A sum of squares for the XXZ model on an infinite comb

Each site has a spin ½ with Pauli matrices X, Y, Z, and a string is a product of these. H is the sum of h over all shifts of the site numbers by multiples of 2. Enclose the ground-state energy per cell, e₀, for
  (a) h = 3X₁X₂ + 3Y₁Y₂ + 3X₁X₃ + 3Y₁Y₃ − Z₁Z₂ − Z₁Z₃
  (b) h = −X₁X₂ − Y₁Y₂ − 2X₁X₃ − 2Y₁Y₃ + Z₁Z₂ − 3Z₁Z₃

Bounds are rounded outwards (lower ones down, upper ones up). Unless stated otherwise, percentages come from the rounded numbers as printed.

(a) Giving each term its own lowest eigenvalue, e₀ ≥ −14. The aim is to write the energy as a constant plus squares A†A, whose means cannot be negative. H is unchanged by shifts. Average the ground state over them, and write ≃ between operators that then have equal means. In A†A, two strings with real coefficients leave a cross term only if they commute, and a relative factor i reverses that. Take
  A₁ = 2 − 6Y₁Y₃ + 9Z₁Z₃ + 3Y₃Y₄ + 5Y₃Y₅ − 9iZ₁X₂Y₃ − 11iX₁Z₂Y₃ + 3Y₂Y₃
    A₁†A₁ = 366 − 24Y₁Y₃ + 36Z₁Z₃ + 12Y₃Y₄ + 20Y₃Y₅ + 12Y₂Y₃ + 108X₁X₃ − 36Y₁Y₄ − 60Y₁Y₅ − 42X₁X₂ + 78Z₁Z₂ + 162Y₁Y₂ − 162X₂X₃ + 30Y₄Y₅ + 18Y₂Y₄ + 30Y₂Y₅ ≃ 366 − 4Y₁Y₃ + 36Z₁Z₃ + 174Y₁Y₂ + 42Y₂Y₃ + 108X₁X₃ − 36Y₁Y₄ − 60Y₁Y₅ − 42X₁X₂ + 78Z₁Z₂ − 162X₂X₃ + 18Y₂Y₄ + 30Y₂Y₅
  A₂ = 10 + 2Y₁Y₃ + 4X₃X₄ + 2Y₃Y₄ + 4X₃X₅ + 3Y₃Y₅ − Z₃Z₅ − Y₂Y₃
    A₂² = 151 + 40Y₁Y₃ + 80X₃X₄ + 40Y₃Y₄ + 86X₃X₅ + 68Y₃Y₅ − 44Z₃Z₅ − 20Y₂Y₃ + 8Y₁Y₄ + 12Y₁Y₅ − 4Y₁Y₂ − 16Z₃Z₄ + 32X₄X₅ + 12Y₄Y₅ − 4Y₂Y₄ − 6Y₂Y₅ ≃ 151 + 108Y₁Y₃ + 80X₁X₂ + 36Y₁Y₂ + 86X₁X₃ − 44Z₁Z₃ − 8Y₂Y₃ + 8Y₁Y₄ + 12Y₁Y₅ − 16Z₁Z₂ + 32X₂X₃ − 4Y₂Y₄ − 6Y₂Y₅
  A₃ = Y₁ + Y₂ − iZ₁X₂ − iX₁Z₂
    A₃†A₃ = 4 + 4Y₁Y₂ + 4X₁X₂ − 4Z₁Z₂
Let W = A₁†A₁ + 5A₂² + 45A₃†A₃, and compare it with the energy term by term:
operator | coefficient in W | in 180h
X₁X₂ | −42 + 5·80 + 45·4 = 538 | 540
Y₁Y₂ | 174 + 5·36 + 45·4 = 534 | 540
X₁X₃ | 108 + 5·86 = 538 | 540
Y₁Y₃ | −4 + 5·108 = 536 | 540
Z₁Z₂ | 78 + 5·(−16) + 45·(−4) = −182 | −180
Z₁Z₃ | 36 + 5·(−44) = −184 | −180
Y₂Y₃ | 42 + 5·(−8) = 2 | 0
Y₁Y₄ | −36 + 5·8 = 4 | 0
Y₁Y₅ | −60 + 5·12 = 0 | 0
X₂X₃ | −162 + 5·32 = −2 | 0
Y₂Y₄ | 18 + 5·(−4) = −2 | 0
Y₂Y₅ | 30 + 5·(−6) = 0 | 0
1 | 366 + 5·151 + 45·4 = 1301 | 0
So 180h ≃ W − 1301 + 2X₁X₂ + 6Y₁Y₂ + 2X₁X₃ + 4Y₁Y₃ + 2Z₁Z₂ + 4Z₁Z₃ − 2Y₂Y₃ − 4Y₁Y₄ + 2X₂X₃ + 2Y₂Y₄. As ⟨W⟩ ≥ 0 and no string's mean exceeds 1 in size, e₀ ≥ (−1301 − 2 − 6 − 2 − 4 − 2 − 4 − 2 − 4 − 2 − 2)/180 = −1331/180 ≥ −7.3945.

For an upper bound, take these blocks side by side (unnormalized, with Z = 1 on ↑), repeated every four sites:
  2|↑↑⟩ + 3|↑↓⟩ − 3|↓↑⟩ − 2|↓↓⟩ on sites 1 and 2, with ⟨X₁⟩ = −12/13, ⟨Y₁⟩ = ⟨Z₁⟩ = 0, ⟨X₁X₂⟩ = −1, ⟨Y₁Y₂⟩ = ⟨Z₁Z₂⟩ = −5/13
  2|↑↑⟩ − 3|↑↓⟩ + 3|↓↑⟩ − 2|↓↓⟩ on sites 3 and 4, with ⟨X₃⟩ = 12/13, ⟨Y₃⟩ = ⟨Z₃⟩ = 0, ⟨X₃X₄⟩ = −1, ⟨Y₃Y₄⟩ = ⟨Z₃Z₄⟩ = −5/13
A term's mean is the product of its parts' means in the blocks. The terms of h and of its shift by 2 give e₀ ≤ [3·(−1) + 3·(−5/13) + 3·(−12/13)·(12/13) + 5/13 + 3·(−1) + 3·(−5/13) + 3·(12/13)·(−12/13) + 5/13]/2 = −1069/169 ≤ −6.3254.

Hence −7.3945 ≤ e₀ ≤ −6.3254, a gap of 17% of the trial energy's depth below the spectrum's mean (at 0). A ring of 12 sites gives −6.781 (uncertified). Of the unrounded lower bound's slack in that ring, in shares rounded to add up, the squares in turn hold 52%, 32%, 1%, and the leftover terms 15%.

(b) Term by term, e₀ ≥ −10. Average as before. Take
  A₁ = 6 + 6Z₃Z₄ + iX₁Y₃Z₄ + 2iZ₃X₄Y₅ − iX₃Z₄Y₅ − 2X₁X₄
    A₁†A₁ = 82 + 72Z₃Z₄ − 24X₁X₄ + 12X₁X₃ − 24Y₄Y₅ + 12Y₃Y₅ − 8Y₃Y₄ ≃ 82 + 72Z₁Z₂ − 24X₁X₄ + 12X₁X₃ − 24Y₂Y₃ + 12Y₁Y₃ − 8Y₁Y₂
  A₂ = 8 − 2Y₁Y₂ − 3X₁X₃ − 3Y₁Y₃ − 5Z₁Z₃ − 2X₃X₄
    A₂² = 115 − 32Y₁Y₂ − 78X₁X₃ − 78Y₁Y₃ − 98Z₁Z₃ − 32X₃X₄ + 12Y₂Y₃ + 8Y₁Y₂X₃X₄ + 12X₁X₄ ≃ 115 − 32Y₁Y₂ − 78X₁X₃ − 78Y₁Y₃ − 98Z₁Z₃ − 32X₁X₂ + 12Y₂Y₃ + 8Y₁Y₂X₃X₄ + 12X₁X₄
Let W = A₁†A₁ + 2A₂²:
operator | in W | in 72h
X₁X₂ | 2·(−32) = −64 | −72
Y₁Y₂ | −8 + 2·(−32) = −72 | −72
X₁X₃ | 12 + 2·(−78) = −144 | −144
Y₁Y₃ | 12 + 2·(−78) = −144 | −144
Z₁Z₂ | 72 | 72
Z₁Z₃ | 2·(−98) = −196 | −216
X₁X₄ | −24 + 2·12 = 0 | 0
Y₂Y₃ | −24 + 2·12 = 0 | 0
Y₁Y₂X₃X₄ | 2·8 = 16 | 0
1 | 82 + 2·115 = 312 | 0
So 72h ≃ W − 312 − 8X₁X₂ − 20Z₁Z₃ − 16Y₁Y₂X₃X₄. Thus e₀ ≥ (−312 − 8 − 20 − 16)/72 = −89/18 ≥ −4.9445.

For an upper bound, take the state, repeated every two sites:
  |↑↓⟩ + 6|↓↑⟩ on sites 1 and 2, with ⟨X₁⟩ = ⟨Y₁⟩ = 0, ⟨Z₁⟩ = −35/37, ⟨X₁X₂⟩ = ⟨Y₁Y₂⟩ = 12/37, ⟨Z₁Z₂⟩ = −1
This gives ⟨h⟩ = −12/37 − 12/37 − 1 − 3·(−35/37)·(−35/37) = −5932/1369 ≤ −4.3330.

Hence −4.9445 ≤ e₀ ≤ −4.3330, a gap of 14% of the trial energy's depth below the spectrum's mean (at 0). A ring of 12 sites gives −4.446. The squares hold 10%, 36%, and the leftover terms 54%.